Spin conditions in density-matrix bounds: stannylene (SnH₂) with Sn–H at 3.4 Å, (6e, 6o)

The model geometry, chosen for the triplet, is C2v, with these bond lengths in Å: each Sn–H 1.72. Angle: H1–Sn–H2 119°. From there Sn–H1 and Sn–H2 are set to 3.4 Å, the pieces moving rigidly. H is the Coulomb Hamiltonian of 6 electrons in the 6 natural orbitals of a CASSCF/def2-TZVP (core potential on Sn) solution, averaged equally over ³B₁ and ¹A₁, with 9 inner orbitals (4 a₁, 1 a₂, 2 b₁, 2 b₂) kept full. This finite model is defined by its integrals in double precision, and its lower bounds say nothing about the continuum.

Orbitals (C2v labels; main atomic weights):
1 (a₁): Sn 5s
2 (b₂): σ(Sn–H); H 1s 60%, Sn 5p 39%
3 (a₁): σ(Sn–H); H 1s 73%, Sn 5p 25%
4 (b₁): Sn 5pπ
5 (b₂): σ*(Sn–H); Sn 5p 59%, H 1s 40%
6 (a₁): σ*(Sn–H); Sn 5p 74%, H 1s 25%

The determinant Φ with occupations |221100⟩ and unpaired spins up lies at −214.1909 hartree. E is H's lowest triplet eigenvalue, in millihartree (mEh) from there, and −E will be called the correlation energy. How much does each way of imposing the spin tighten the lower bound, and can the bounds order the triplet and the singlet of this H?

Energy bounds are rounded outwards (lower ones down, upper ones up), unless marked ≈. The gaps and percentages that follow come from the printed numbers.

⟨H⟩ is linear in the one- and two-electron density matrices (the moments), so its minimum under conditions that every state obeys is a lower bound, here certified in interval arithmetic. The minimizing moments are called the optimum. With annihilators a, occupations n = a†a and their total N, ⟨B†B⟩ ≥ 0 for any linear combination B of monomials aa (D), a†a† (Q) or a†a (G). For aaa (T1) or a†aa (T2), the three-electron terms cancel in ⟨B†B + BB†⟩ ≥ 0. T2′ is ⟨B†B + CC†⟩ ≥ 0, where C is of type a†aa and B adds single annihilators to it.

Full CI (51 ³B₁ functions) gives a state Ψ with the leading weights |221100⟩ 0.529, |211110⟩ 0.168, |202101⟩ 0.088, |210111⟩ 0.083, |201120⟩ 0.051, |200121⟩ 0.041 and occupations 1.973, 1.338, 0.965, 1.000, 0.447, 0.277. With such a weight, Φ may lie well above the Hartree–Fock determinant, which would make relative gaps look smaller. Another triplet lies only about 4.4 mEh higher, so an optimum may resemble a mixture of states more than Ψ. Ψ proves E ≤ −161.018 and is numerically exact, so a lower bound's gap to that is its own slack. The lowest singlet (¹A₁, led by |222000⟩ 0.439, |211011⟩ 0.172) is at most −169.176, the lowest quintet (⁵A₂, led by |211101⟩ 0.735, |201111⟩ 0.251) is at most −145.5 and the lowest septet (⁷B₁, led by |111111⟩ 1.00) is at most −14.1.

With only ⟨X(N − 6)⟩ = 0, for X = 1 or a†a, every spin is admitted, so the singlet caps the bound at −169.176. ⟨X(S_z − 1)⟩ = 0 admits every S ≥ 1. ⟨S²⟩ = 2 on spin-averaged moments admits mixtures, such as 2/3 singlet and 1/3 quintet (2/3×0 + 1/3×6 = 2). Those trial states give 2/3×(−169.176) + 1/3×(−145.5) ≈ −161.3, which is below E and caps that bound. One can also fix ⟨S²⟩ together with any S_z of the triplet. In the top component, S_z = 1, which is Ψ's and has 4 ↑ and 2 ↓ electrons, ⟨S₋S₊⟩ = 2 − 1×2 = 0, so ⟨XS₊⟩ = 0 as well.

Lower bounds on E, with gaps over the correlation energy:
imposed | moments | DQG | DQG+T1 | DQG+T1+T2′ | seconds | ⟨S²⟩ at DQG
no spin | 135 | −178.71 (11%) | −174.17 (8.2%) | −169.48 (5.3%) | 0.1/0.2/0.8 | 0.24
S², averaged | 135 | −176.50 (9.6%) | −169.00 (5.0%) | −164.33 (2.1%) | 0.1/0.2/0.6 | 2.00
S_z = 1 alone | 314 | −165.98 (3.1%) | −162.855 (1.1%) | −161.140 (0.076%) | 0.3/0.5/2.2 | 2.13
S², S_z = 0 | 314 | −176.06 (9.3%) | −168.74 (4.8%) | −164.22 (2.0%) | 0.2/0.4/1.9 | 2.00
S², S_z = 1, S₊ | 314 | −165.58 (2.8%) | −162.684 (1.0%) | −161.116 (0.061%) | 0.3/0.6/2.5 | 2.00

The top component closes 71% of the averaged DQG gap. In a true triplet, the projection theorem gives that component's n↑, n↓ = n/2 ± 1/2 ⟨s·S⟩ for an orbital with occupation n and spin s. At the DQG optima (uncertified):
orbital | n↑, n↓ in Ψ | top component | averaged n | averaged ⟨s·S⟩ | implied n↑, n↓
1 | 0.987, 0.986 | 0.972, 0.971 | 1.926 | 0.033 | 0.980, 0.947
2 | 0.773, 0.564 | 0.774, 0.533 | 1.434 | 0.298 | 0.866, 0.568
3 | 0.758, 0.207 | 0.760, 0.247 | 1.181 | 0.589 | 0.885, 0.296
4 | 0.942, 0.058 | 0.870, 0.059 | 0.574 | 0.744 | 0.659, −0.085
5 | 0.317, 0.130 | 0.327, 0.121 | 0.399 | 0.066 | 0.233, 0.167
6 | 0.222, 0.055 | 0.296, 0.069 | 0.485 | 0.270 | 0.378, 0.108
No triplet has n₄↓ = −0.085.

With S_z = 1 alone, the DQG optimum breaks ⟨XS₊⟩ = 0 for X = a†₄↓a₄↑.
term of XS₊ | Ψ | that optimum
a†₁↑a†₄↓a₄↑a₁↓ | 0.000 | 0.007
a†₂↑a†₄↓a₄↑a₂↓ | 0.008 | 0.018
a†₃↑a†₄↓a₄↑a₃↓ | −0.073 | −0.052
n₄↓ − n₄↑n₄↓ | 0.058 | 0.074
a†₄↓a†₅↑a₅↓a₄↑ | 0.024 | 0.021
a†₄↓a†₆↑a₆↓a₄↑ | −0.017 | 0.003
sum | 0.000 | 0.071

Even in the top component, the DQG optimum violates T1, for example on orbitals 1 [Sn 5s], 2, 3 [σ(Sn–H)] and 5, 6 [σ*(Sn–H)]. Take B₁ = a₅↓a₃↑a₁↑ and B₂ = a₆↓a₂↑a₁↑ (braces are anticommutators).
rounded mean of | Ψ | DQG
{B₁†, B₁} = n₁↑n₃↑n₅↓ + (1−n₁↑)(1−n₃↑)(1−n₅↓) = 1 − n₁↑ − n₃↑ − n₅↓ + n₁↑n₃↑ + n₁↑n₅↓ + n₃↑n₅↓ | 0.054 | 0.060
{B₂†, B₂} = n₁↑n₂↑n₆↓ + (1−n₁↑)(1−n₂↑)(1−n₆↓) | 0.027 | 0.035
{B₁†, B₂} = [n₁↑ + (1−n₁↑)]a†₃↑a†₅↓a₆↓a₂↑ = a†₃↑a†₅↓a₆↓a₂↑ | 0.037 | 0.054
In the last column the cross term's size exceeds the Cauchy–Schwarz limit √(0.060×0.035) = 0.046. For B = B₁ − B₂, ⟨B†B + BB†⟩ = 0.060 + 0.035 − 2×0.054 = −0.013, against 0.007 in Ψ. Alone, this 2×2 block gives E ≥ −165.49, closing 2.0% of the gap.

There too, the DQG optimum violates T2, for example on orbitals 1 [Sn 5s] and 4 [Sn 5pπ]. For B = a†₁↑a₄↑a₁↓, {B†, B} = (1−n₁↑)n₁↓n₄↑ + n₁↑(1−n₁↓)(1−n₄↑) = n₁↑ − n₁↑n₁↓ − n₁↑n₄↑ + n₁↓n₄↑ has the rounded mean 0.000 in Ψ, but −0.011 in that optimum. Alone, this inequality gives E ≥ −165.47, closing 2.4% of the gap.

With averaged moments, the DQG optimum violates T1, for example on orbitals 2, 3 [σ(Sn–H)] and 5 [σ*(Sn–H)]. Take B₁ = a₅↑a₃↓a₃↑ and B₂ = a₅↑a₂↓a₂↑.
rounded mean of | averaged Ψ | DQG
{B₁†, B₁} = n₃↑n₃↓n₅↑ + (1−n₃↑)(1−n₃↓)(1−n₅↑) = 1 − n₃↑ − n₃↓ − n₅↑ + n₃↑n₃↓ + n₃↑n₅↑ + n₃↓n₅↑ | 0.046 | 0.044
{B₂†, B₂} = n₂↑n₂↓n₅↑ + (1−n₂↑)(1−n₂↓)(1−n₅↑) | 0.112 | 0.001
{B₁†, B₂} = [n₅↑ + (1−n₅↑)]a†₃↑a†₃↓a₂↓a₂↑ = a†₃↑a†₃↓a₂↓a₂↑ | 0.017 | 0.067
In the last column the cross term's size exceeds the Cauchy–Schwarz limit √(0.044×0.001) = 0.007. For B = B₁ − B₂, ⟨B†B + BB†⟩ = 0.044 + 0.001 − 2×0.067 = −0.089, against 0.124 in the averaged Ψ.

The singlet is bounded with averaged moments and ⟨S²⟩ = 0. With the top component's bounds and the two trial energies, that encloses its height above the triplet.
conditions | singlet ≥ | at least | at most
DQG | −175.80 | −175.80 − (−161.018) = −14.782 | −169.176 − (−165.58) = −3.596
DQG+T1 | −172.15 | −172.15 − (−161.018) = −11.132 | −169.176 − (−162.684) = −6.492
DQG+T1+T2′ | −169.393 | −169.393 − (−161.018) = −8.375 | −169.176 − (−161.116) = −8.060
DQG proves that the singlet is the lower of the two in these orbitals, and the last rung pins the splitting to a width of 0.315, or 3.9% of the trial energies' difference.